Testing the harmonic approximation for an oscillator with a non-polynomial term in five dimensions

(a) A particle in five dimensions has H = −∇² + V with V = r² + 1/√(1 + r²) (ħ²/2m = 1). E₀ is its lowest energy with angular momentum ℓ = 2. Let C be the estimate of E₀ from the harmonic approximation at the minimum of V. Prove or refute the claim E₀ ≥ C.
(b) As in (a), with V = 4r² + 1/√(1 + r²).
(c) As in (a), with V = 9r² + 1/√(1 + r²).

Bounds are rounded outwards (lower ones down, upper ones up), and in the proof C is rounded towards E₀. Gaps and percentages come from the rounded numbers as printed.

(a) Writing ψ = r²Yf(r), with Y a spherical harmonic, makes f a radial function in 9 dimensions, with ∇²f = f″ + 8f′/r and weight r⁸. Put y = 1/√(1 + r²) ∈ (0, 1], so that y′ = −ry³, r² = 1/y² − 1 and V = 1/y² − 1 + y.

V is least at r = 0, where V ≈ 1 + (1/2)r², a 9-dimensional oscillator. So C = 1 + 9√(1/2) = 1 + 9√2/2 < 7.364.

For real W(r), integrating ‖f′ + Wf‖² by parts gives H = A†A + U, with A = d/dr + W and U = V + div W − W², where div W = W′ + 8W/r. As A†A ≥ 0, E₀ ≥ inf U, and a number lies under U if the difference can be written with no negative term. With W = ar, U = (1 − a²)/y² + a² + 9a − 1 + y, and inf U is largest near a = 0.981. For W = 49r/50,
  div W = 441/50 and W² = 2401/(2500y²) − 2401/2500
  U = 99/(2500y²) + 21951/2500 + y
  y²(U − 113/12) = 99/2500 − 1193y²/1875 + y³ = y(y − 2/5)² + (16/99)(y − 99/200)² + 131y²/61875 ≥ 0
so E₀ ≥ 113/12 > 9.416. That exceeds C, so the claim is true here.

Upper bound. The mean energy of any trial state is at least E₀. Take f = φ = y^(13/2), so that f′/φ = −13ry²/2. Averaging over the normalized φ², ⟨yⁿ⁺²⟩/⟨yⁿ⟩ = (n + 4)/(n + 13) and ⟨y⟩ = 693π/4096 (a ratio of beta functions), so ⟨1/y²⟩ = 11/2, ⟨y⟩ = 693π/4096, ⟨y²⟩ = 4/13 and ⟨y⁴⟩ = 8/65. Then
  kinetic = ⟨169y²/4 − 169y⁴/4⟩ = 13 − 26/5 = 39/5
  potential = ⟨1/y² − 1 + y⟩ = 11/2 − 1 + 693π/4096 = 9/2 + 693π/4096
and E₀ ≤ 39/5 + 9/2 + 693π/4096 < 12.832.

So 9.416 ≤ E₀ ≤ 12.832, a gap of 40% of the height above the bottom of the well (8.45). Numerically (uncertified) E₀ ≈ 9.4487. On the same scale the lower bound misses it by 0.39%, and the upper by 40%. C ≈ 7.3640 lies below the numerical E₀ by 25% of that scale.

(b) Put y = 1/√(1 + r²) ∈ (0, 1], so that y′ = −ry³, r² = 1/y² − 1 and V = 4/y² − 4 + y.

V is least at r = 0, where V ≈ 1 + (7/2)r², a 9-dimensional oscillator. So C = 1 + 9√(7/2) = 1 + 9√14/2 < 17.84.

With W = ar, U = (4 − a²)/y² + a² + 9a − 4 + y, and inf U is largest near a = 1.98. For W = 79r/40,
  div W = 711/40 and W² = 6241/(1600y²) − 6241/1600
  U = 159/(1600y²) + 28281/1600 + y
  y²(U − 29681/1600) = 159/1600 − 7y²/8 + y³ = (y − 7/12)²(7/24 + y) + 11/86400 ≥ 0
so E₀ ≥ 29681/1600 > 18.55. That exceeds C, so the claim is true here.

Upper bound. Take f = φ = y⁷, so that f′/φ = −7ry². Averaging over the normalized φ², ⟨yⁿ⁺²⟩/⟨yⁿ⟩ = (n + 5)/(n + 14) and ⟨y⟩ = 16384/(9009π) (a ratio of beta functions), so ⟨1/y²⟩ = 4, ⟨y⟩ = 16384/(9009π), ⟨y²⟩ = 5/14 and ⟨y⁴⟩ = 5/32. Then
  kinetic = ⟨49y² − 49y⁴⟩ = 35/2 − 245/32 = 315/32
  potential = ⟨4/y² − 4 + y⟩ = 16 − 4 + 16384/(9009π) = 12 + 16384/(9009π)
and E₀ ≤ 315/32 + 12 + 16384/(9009π) < 22.43.

So 18.55 ≤ E₀ ≤ 22.43, a gap of 22% of the height above the bottom of the well (17.6). Numerically (uncertified) E₀ ≈ 18.575. On the same scale the lower bound misses it by 0.14%, and the upper by 22%. C ≈ 17.837 lies below the numerical E₀ by 4.2% of that scale.

(c) Put y = 1/√(1 + r²) ∈ (0, 1], so that y′ = −ry³, r² = 1/y² − 1 and V = 9/y² − 9 + y.

V is least at r = 0, where V ≈ 1 + (17/2)r², a 9-dimensional oscillator. So C = 1 + 9√(17/2) = 1 + 9√34/2 < 27.240.

With W = ar, U = (9 − a²)/y² + a² + 9a − 9 + y, and inf U is largest near a = 2.98. For W = 119r/40,
  div W = 1071/40 and W² = 14161/(1600y²) − 14161/1600
  U = 239/(1600y²) + 42601/1600 + y
  y²(U − 221/8) = 239/1600 − 1599y²/1600 + y³ = (y − 2/3)²(1603/4800 + y) + 41/43200 + y/1200 ≥ 0
so E₀ ≥ 221/8 = 27.625. That exceeds C, so the claim is true here.

Upper bound. Take f = φ = y⁸, so that f′/φ = −8ry². Averaging over the normalized φ², ⟨yⁿ⁺²⟩/⟨yⁿ⟩ = (n + 7)/(n + 16) and ⟨y⟩ = 65536/(32175π) (a ratio of beta functions), so ⟨1/y²⟩ = 14/5, ⟨y⟩ = 65536/(32175π), ⟨y²⟩ = 7/16 and ⟨y⁴⟩ = 7/32. Then
  kinetic = ⟨64y² − 64y⁴⟩ = 28 − 14 = 14
  potential = ⟨9/y² − 9 + y⟩ = 126/5 − 9 + 65536/(32175π) = 81/5 + 65536/(32175π)
and E₀ ≤ 14 + 81/5 + 65536/(32175π) < 30.849.

So 27.625 ≤ E₀ ≤ 30.849, a gap of 12% of the height above the bottom of the well (26.6). Numerically (uncertified) E₀ ≈ 27.6499. On the same scale the lower bound misses it by 0.094%, and the upper by 12%. C ≈ 27.2393 lies below the numerical E₀ by 1.5% of that scale.